Quantum energy of a crystal with the simple cubic structure at T = 1/4

An infinite crystal has lattice vectors (1, 0, 0), (0, 1, 0) and (0, 0, 1), with A of mass 1 at (0, 0, 0). Each pair along a unit vector n has energy ½κ(n·(u − u′))² in its displacements, with κ = 2 at distance 1 and κ = 1 at distance √2. With ħ and Boltzmann's constant 1, bound W, the excess of the quantum over the classical mean energy per mode.

Bounds are rounded outwards (lower ones down, upper ones up), and the gaps between them come from the printed numbers.

W is the mean of g = T(y coth y − 1), y = 2√x, over the eigenvalues x = ω² of D, the matrix of force constants. As a sum of 2Tx/(x + ν²) over Matsubara frequencies ν, g(x) has derivatives of alternating sign. Since (a − b)² ≤ 2a² + 2b² for each spring, x is at most twice the highest ω² of one atom with the rest clamped, so x ≤ 16.

Each site has six springs of 2 and twelve springs of 1, so its own block of D has eigenvalues 8, 8, 8 and it adds to tr D² 3×8² + 6×4 + 12×1 = 228.

For k = 0, 1, …, the moments mₖ = ⟨xᵏ⟩ begin 1, 8, 76, 802, 9071, 107633, 1322297, 66725831/4. The means of (16 − x)xᵏ begin 8, 52, 414, 3761, 37503, 399831.

A Gauss, Radau or Lobatto rule replaces the spectrum by a few weighted nodes with the same moments up to order K, fixing none, one or both ends of x's range as nodes. The others are the roots of a polynomial that is orthogonal under the weight which vanishes at those ends. The rule integrates a Hermite interpolant of g, whose remainder has one sign, so rules with a node at 0 give lower bounds and the others upper bounds.
K = 1: Lobatto gives (1/2) g(0) + (1/2) g(16), so W ≥ 0.875.
   Gauss gives g(8), so W ≤ 1.165.
K = 2: Radau gives (3/19) g(0) + (16/19) g(19/2), so W ≥ 1.087.
   Radau gives (16/19) g(13/2) + (3/19) g(16) ≈ 0.8630 + 0.2763, so W ≤ 1.140.
K = 3: Lobatto gives (19/207) g(0) + 0.8125 g(207/26) + (20/209) g(16) ≈ 0 + 0.943 + 0.167, so W ≥ 1.110.
   Gauss, from the roots of 6x² − 97x + 320, gives 0.51202 g((97 − √1729)/12) + 0.4880 g((97 + √1729)/12) ≈ 0.4224 + 0.7072, so W ≤ 1.130.
K = 4: Radau, from the roots of 40x² − 726x + 2887, gives (119/2887) g(0) + 0.5892 g(5.884) + 0.36955 g(12.266) ≈ 0 + 0.5674 + 0.5547, so W ≥ 1.1221.
   Radau, from the roots of 38x² − 535x + 1511, gives 0.38791 g(3.9104) + 0.567674 g(10.1685) + (119/2679) g(16) ≈ 0.28684 + 0.76319 + 0.07773, so W ≤ 1.1278.
K = 5: Lobatto, from the roots of 24176x² − 393102x + 1381121, gives 0.02790 g(0) + 0.4922 g(5.135) + 0.45243 g(11.125) + 0.02745 g(16) ≈ 0 + 0.4348 + 0.6414 + 0.0480, so W ≥ 1.1242.
   Gauss, from the roots of 1904x³ − 45102x² + 307889x − 562368, gives 0.22275 g(2.9252) + 0.526759 g(7.77317) + 0.25049 g(12.990) ≈ 0.13521 + 0.60264 + 0.38878, so W ≤ 1.1267.
K = 6: Radau, from the roots of 562368x³ − 15012784x² + 121637358x − 288178321, gives 0.01746 g(0) + 0.349525 g(4.21838) + 0.45043 g(9.0410) + 0.182583 g(13.4363) ≈ 0 + 0.27175 + 0.56458 + 0.28899, so W ≥ 1.12532.
   Radau, from the roots of 616528x³ − 12997504x² + 77074098x − 118206031, gives 0.150666 g(2.38316) + 0.4937146 g(6.711462) + 0.3395388 g(11.98715) + 0.0160806 g(16) ≈ 0.079114 + 0.516132 + 0.502900 + 0.028141, so W ≤ 1.12629.

Gaps are relative to the last row's midpoint, W ≈ 1.13, and some odd K are skipped.
K | W ≥ | W ≤ | gap/W
6 | 1.12532 | 1.12629 | 0.086%
7 | 1.12566 | 1.12610 | 0.039%
8 | 1.12583 | 1.12603 | 0.018%
10 | 1.125927 | 1.125965 | 0.0034%
12 | 1.1259448 | 1.1259526 | 0.00069%
These rules and 12 exact moments took 0.2 s. The Wigner–Kirkwood series begins 8/3 − 304/45 + 25664/945 − 580544/4725 ≈ −99.80, with growing terms. At K = 8, knowing only x ≤ 32 gives W ≤ 1.12607, and having no ceiling W ≤ 1.12610, which multiply the gap by 1.2 and 1.4.

The derivatives of √x alternate too, so the K = 12 rules put the zero-point energy per mode at 1.37456 ≤ ⟨ω⟩/2 ≤ 1.37510.